# Decoupling the two spins with squares of Cholesky vectors: 6 electrons in 5 orbitals of the molecule N=C(N)SF

The molecule CH₃FN₂S (SMILES N=C(N)SF, with its heavy atoms numbered from the left). Bond lengths in Å: N1–C 1.25; C–S 1.82. We keep 6 electrons in 5 localized RHF/6-31G orbitals, and freeze the other 42. Filled in the mean field: 1 = σ(C–S), 2 = sp(N1), 3 = π(N1–C). Empty: 4 = π*(N1–C), 5 = σ*(C–S). The exchange integrals (pq|pq) listed below are rounded up, to keep the repulsion positive.

H = Σ h_pq E_pq + ½ Σ (pq|rs) (E_pq E_rs − δ_qr E_ps), where E_pq = a†_p↑ a_q↑ + a†_p↓ a_q↓. It is defined by these rounded integrals, in millihartree, with h_pq = h_qp and (pq|rs) = (qp|rs) = (rs|pq). Any others are zero.
h11 = −2548, h22 = −2688, h33 = −2596, h44 = −2168, h55 = −1825, h12 = 128, h13 = −3, h14 = −1, h15 = −306, h23 = −1, h24 = −2, h25 = −88, h34 = −141, h35 = 4, h45 = 3
(11|11) = 605, (11|22) = 249, (11|33) = 332, (11|44) = 389, (11|55) = 524, (22|22) = 722, (22|33) = 495, (22|44) = 434, (22|55) = 279, (33|33) = 519, (33|44) = 484, (33|55) = 346, (44|44) = 510, (44|55) = 401, (55|55) = 503
(12|12) = 6, (13|13) = 12, (14|14) = 22, (15|15) = 131, (23|23) = 42, (24|24) = 31, (25|25) = 28, (34|34) = 142, (35|35) = 10, (45|45) = 22
(11|12) = −6, (11|14) = 1, (11|15) = 43, (11|25) = −44, (11|34) = −89, (11|35) = 2, (11|45) = 1, (22|12) = −13, (22|15) = 52, (22|24) = 2, (22|25) = 94, (22|34) = 142, (22|35) = −3, (22|45) = −1, (33|12) = −21, (33|13) = 1, (33|15) = 85, (33|24) = 1, (33|25) = 32, (33|34) = 54, (33|35) = −2, (33|45) = −1, (44|12) = −21, (44|13) = 1, (44|15) = 108, (44|25) = 13, (44|34) = −15, (44|35) = −1, (55|12) = −9, (55|14) = 1, (55|15) = 61, (55|24) = −1, (55|25) = −34, (55|34) = −79, (55|35) = 1, (55|45) = 1
(12|15) = −22, (12|34) = 4, (13|14) = −15, (13|15) = 1, (13|23) = −2, (13|24) = 3, (13|34) = −1, (13|35) = 9, (13|45) = −14, (14|24) = −6, (14|35) = −13, (14|45) = 19, (15|25) = 1, (15|34) = −39, (15|45) = 1, (23|24) = 33, (23|25) = −1, (23|35) = 3, (23|45) = 6, (24|34) = 1, (24|35) = 7, (24|45) = −1, (25|34) = 43, (25|35) = −1, (25|45) = −1, (34|35) = −2, (34|45) = −1, (35|45) = −12

Proved bounds are rounded outwards, and the gaps between them come from the printed numbers. Means, estimates and other approximate numbers below are rounded one at a time, so a list of them can miss its exact total in the last digit, and one that shows as zero may just be small. The bounds and gains that are used to compare choices come from unrounded coefficients, so a proof with rounded ones can differ from them. Choices that are combined are tuned again together, so their gains do not simply add.

The aim is to bound the lowest energy E of 6 electrons from below. Every level has a state with three electrons of each spin. One spin then has 10 states, against 100 for both together. So the plan is to pay for the repulsion between opposite spins with squares, and to solve what is left for each spin exactly.

## A trial state

H is small enough to diagonalize numerically, so we use the ground state and its energy to choose a short trial state, allowing up to seven configurations and 26 determinants in all. For an upper bound, mix these configurations, where |22↑↓0⟩ means a†_1↑ a†_1↓ a†_2↑ a†_2↓ a†_3↑ a†_4↓ acting on the vacuum, and so on:
φ1 = |22200⟩
φ2 = |22020⟩
φ3 = |02202⟩
φ4 = |2↑↑↓↓⟩ − |2↑↓↑↓⟩ − |2↓↑↓↑⟩ + |2↓↓↑↑⟩
φ5 = |↑2↑↓↓⟩ − 2|↑2↓↑↓⟩ + |↑2↓↓↑⟩ + |↓2↑↑↓⟩ − 2|↓2↑↓↑⟩ + |↓2↓↑↑⟩
φ6 = |22↑↓0⟩ − |22↓↑0⟩
φ7 = |20220⟩
The determinant |22200⟩ has the energy −2·2548 − 2·2688 − 2·2596 + 605 + 722 + 519 + 4·249 + 4·332 + 4·495 − 2·6 − 2·12 − 2·42 = −9634. By the Slater–Condon rules, the lower triangle of ⟨φi|H + 9634|φj⟩ is
φ1: 0
φ2: 142, 833
φ3: 131, 0, 1480
φ4: 158, 160, 0, 4958
φ5: −234, −150, −150, −348, 14970
φ6: 2, −136, 0, −64, 150, 1056
φ7: 31, 42, 0, −26, 0, −66, 1112
Take ψ = 200 φ1 − 32 φ2 − 17 φ3 − 5 φ4 + 2 φ5 − 5 φ6 − 5 φ7. Then ⟨ψ|H + 9634|ψ⟩ = −1712178 and ⟨ψ|ψ⟩ = 41536, so E ≤ −9634 − 1712178/41536 ≤ −9675.2.

## The repulsion between the spins

For one spin, let δn1 be the occupation of orbital 1 less its value in φ1, let T12 = a†_1 a_2 + a†_2 a_1, and so on, and let X_pq be δn_p for p = q and T_pq for p < q. Then
H = −3998 + H↑ + H↓ + C, with C = Σ (pq|rs) X_pq↑ X_rs↓.
Here H↑ has all the terms that act only on up electrons, along with the mean field of the down electrons in φ1, and likewise H↓. Eliminate δn5, since the δn add up to zero, and factorize C by Cholesky's method, each time taking the largest remaining diagonal element among the T that excite φ1. With the vectors rounded, and their weights lowered to keep the rest positive,
C = 140 L1↑ L1↓ + 119 L2↑ L2↓ + 30 L3↑ L3↓ + 20 L4↑ L4↓ + 14 L5↑ L5↓ + 2 L6↑ L6↓ + C′
L1 = T34 − 0.07 δn1 + 1.56 δn2 + 0.94 δn3 + 0.45 δn4 + 0.03 T12 − 0.01 T13 − 0.27 T15 + 0.01 T24 + 0.3 T25 − 0.01 T35 − 0.01 T45
L2 = T15 − 0.17 δn1 + 0.41 δn2 + 0.49 δn3 + 0.53 δn4 − 0.17 T12 + 0.01 T13 + 0.1 T25 − 0.01 T34 + 0.01 T45
L3 = T24 + 0.04 δn1 + 0.03 δn2 + 0.02 δn3 + 0.01 δn4 + 0.1 T13 − 0.19 T14 + 0.01 T15 + 1.06 T23 − 0.01 T25 − 0.01 T34 + 0.23 T35 − 0.03 T45
L4 = T14 + 0.01 δn1 − 0.04 δn2 − 0.04 δn3 − 0.05 δn4 − 0.69 T13 + 0.29 T23 − 0.01 T24 − 0.56 T35 + 0.9 T45
L5 = T25 − 0.35 δn1 + 4.06 δn2 + 1.46 δn3 + 1.53 δn4 + 0.05 T12 + 0.02 T13 + 0.03 T15 − 0.05 T23 − 0.01 T24 + 0.08 T34 − 0.04 T35 − 0.05 T45
L6 = T35 + 0.26 δn1 − 0.09 δn2 − 0.69 δn3 − 0.54 δn4 + 0.03 T12 + 0.28 T13 − 0.23 T14 − 0.2 T15 − 0.52 T23 + 0.02 T25 − 0.23 T34 − 0.83 T45
Exact elimination shows that the matrix of C′ is positive too, so C′ is a sum of more such terms.

## The plain squares

The square (L↑ + L↓)² shows that L↑ L↓ ≥ −½ L↑² − ½ L↓². Using this for every term cancels the repulsion within each spin too, and leaves each spin the one-electron operator
F = −3000 − 564 δn1 − 170.5 δn2 − 266.5 δn3 + 82.5 δn4 + 126 δn5 + 61 T12 − 1.5 T13 + 0.5 T14 − 12 T15 − T23 + 3.5 T24 + 56 T25 + 50.5 T34 − T35 + 1.5 T45
Its lowest eigenvalue, rounded down and checked in exact arithmetic, gives Onsager's bound, E ≥ −3998 − 2·3017.5 = −10033, which is about 357.8 below the upper bound. In φ1, each T_ia from a filled to an empty orbital has ⟨T_ia²⟩ = 1, so these squares have the mean Σ (ia|ia) = 22 + 131 + 31 + 28 + 142 + 10 = 364.

## Squares that nearly vanish

Let A be the anti-Hermitian partner of L, with a†_i a_a − a†_a a_i in place of each such T_ia, and no other terms. Then L + A annihilates φ1. For any w > 0 and any y,
w |L↑ + y A↑ + L↓/4w|² = ½ L↑ L↓ + w |L↑ + y A↑|² + L↓²/16w,
where |B|² = B†B, and the same square with the spins exchanged pays for the other half. The plain square has w = ¼ and y = 0. With y near 1, a larger w lowers φ1 less, but lowers the state that L excites more. Suppose that L has the weight K, and that the state excited by its first T lies Δ above φ1 in F. If nothing else mattered, the best values would be w = √(Δ² + K²)/4K and y = Δ/√(Δ² + K²), and would raise the bound by K + Δ − √(Δ² + K²).

That estimate takes each vector alone, and ignores all other states and terms. The last column is what each really adds to those above it, with every w and y tuned (computed, not proved).

| vector | K | Δ | estimated w | estimated gain | computed gain |
| --- | --- | --- | --- | --- | --- |
| L1 | 140 | 349 | 0.7 | 113.0 | 122.4 |
| L2 | 119 | 690 | 1.5 | 108.8 | 92.6 |
| L3 | 30 | 253 | 2.1 | 28.2 | 40.3 |
| L4 | 20 | 646.5 | 8.1 | 19.7 | 16.9 |
| L5 | 14 | 296.5 | 5.3 | 13.7 | 28.7 |
| L6 | 2 | 392.5 | 49.1 | 2.0 | 1.7 |

Treat L1, L2, L3, L4, L5 and L6, and keep the plain squares for the rest. Each spin is then left with the matrix F − Σ K (w |L + y A|² + L²/16w − ½ L²). Rounding can spoil the best w and y, so for a proof we tune them three times, with different safety margins, and keep the best rounded set.
Tuning gives (w, y) = (0.46, 0.9) for L1, (w, y) = (1.07, 0.95) for L2, (w, y) = (0.73, 1.28) for L3, (w, y) = (0.75, 0.96) for L4, (w, y) = (0.44, 1.45) for L5 and (w, y) = (0.72, 1.03) for L6. With one spin's occupations written in a row, the lowest diagonal elements of its matrix are then about
11100: −2861, 11010: −2792, 10110: −2833, 10101: −2781, 01101: −2708, 10011: −2807, 01011: −2687, 00111: −2751
Its lowest eigenvector has a weight of about 0.88 on the mean field, and its lowest eigenvalue is at least −2866.3. So E ≥ −3998 − 2·2866.3 = −9730.6.

The lower bound is at most 55.4 below the upper bound. Evaluating each nonnegative part in ψ shows where that slack lies.

| part | slack |
| --- | --- |
| the squares for L1 | 11.3 |
| the squares for L2 | 2.5 |
| the squares for L3 | 8.8 |
| the squares for L4 | 4.9 |
| the squares for L5 | 7.1 |
| the squares for L6 | 0.4 |
| the plain squares for the rest of C | 7.6 |
| each spin's matrix, above its lowest eigenvalue | 12.8 |

## Recentring

Each spin can now move away from the mean field without paying for the repulsion between the two spins' displacements. To make it pay, measure each X from a new centre x. Then
C = Σ (pq|rs) [(X↑ − x)_pq (X↓ − x)_rs + x_pq (X↑ + X↓ − x)_rs].
Treat the first term as before, with the same A, and give each spin its own linear term and half of the constant. The best centres are the means of the X in the lowest state, or mixture of states, that results.

In the present eigenvector, the largest means are about −0.17 for T15, −0.43 for T25 and −0.38 for T34. A numerical search leads to the centres −0.01 for δn1, −0.03 for δn2, −0.04 for δn3, 0.04 for δn4, 0.04 for δn5, −0.02 for T12, −0.01 for T14, −0.03 for T24, −0.07 for T25 and 0.04 for T34.
Tuning gives (w, y) = (0.53, 0.84) for L1, (w, y) = (1.14, 0.97) for L2, (w, y) = (0.81, 1.08) for L3, (w, y) = (0.91, 0.94) for L4, (w, y) = (0.42, 1.07) for L5 and (w, y) = (0.67, 0.9) for L6. With one spin's occupations written in a row, the lowest diagonal elements of its matrix are then about
11100: −2857, 11010: −2806, 10110: −2804, 10101: −2738, 01101: −2756, 10011: −2774, 01011: −2757, 00111: −2768
Its lowest eigenvector has a weight of about 0.96 on the mean field, and its lowest eigenvalue is at least −2859. So E ≥ −3998 − 2·2859 = −9716.

The lower bound is at most 40.8 below the upper bound. Evaluating each nonnegative part in ψ shows where that slack lies.

| part | slack |
| --- | --- |
| the squares for L1 | 8.2 |
| the squares for L2 | 2.0 |
| the squares for L3 | 5.9 |
| the squares for L4 | 4.5 |
| the squares for L5 | 5.6 |
| the squares for L6 | 0.5 |
| the plain squares for the rest of C | 7.7 |
| each spin's matrix, above its lowest eigenvalue | 6.3 |
| rounding of the total and of the rows above | 0.1 |

## Result

So −9716.0 ≤ E ≤ −9675.2 is proved for this Hamiltonian. The window is 40.8 millihartree wide, against the 41.2 by which the upper bound lies below the mean-field determinant. Diagonalizing in floating point gives E ≈ −9677.6, which isn't part of the proof.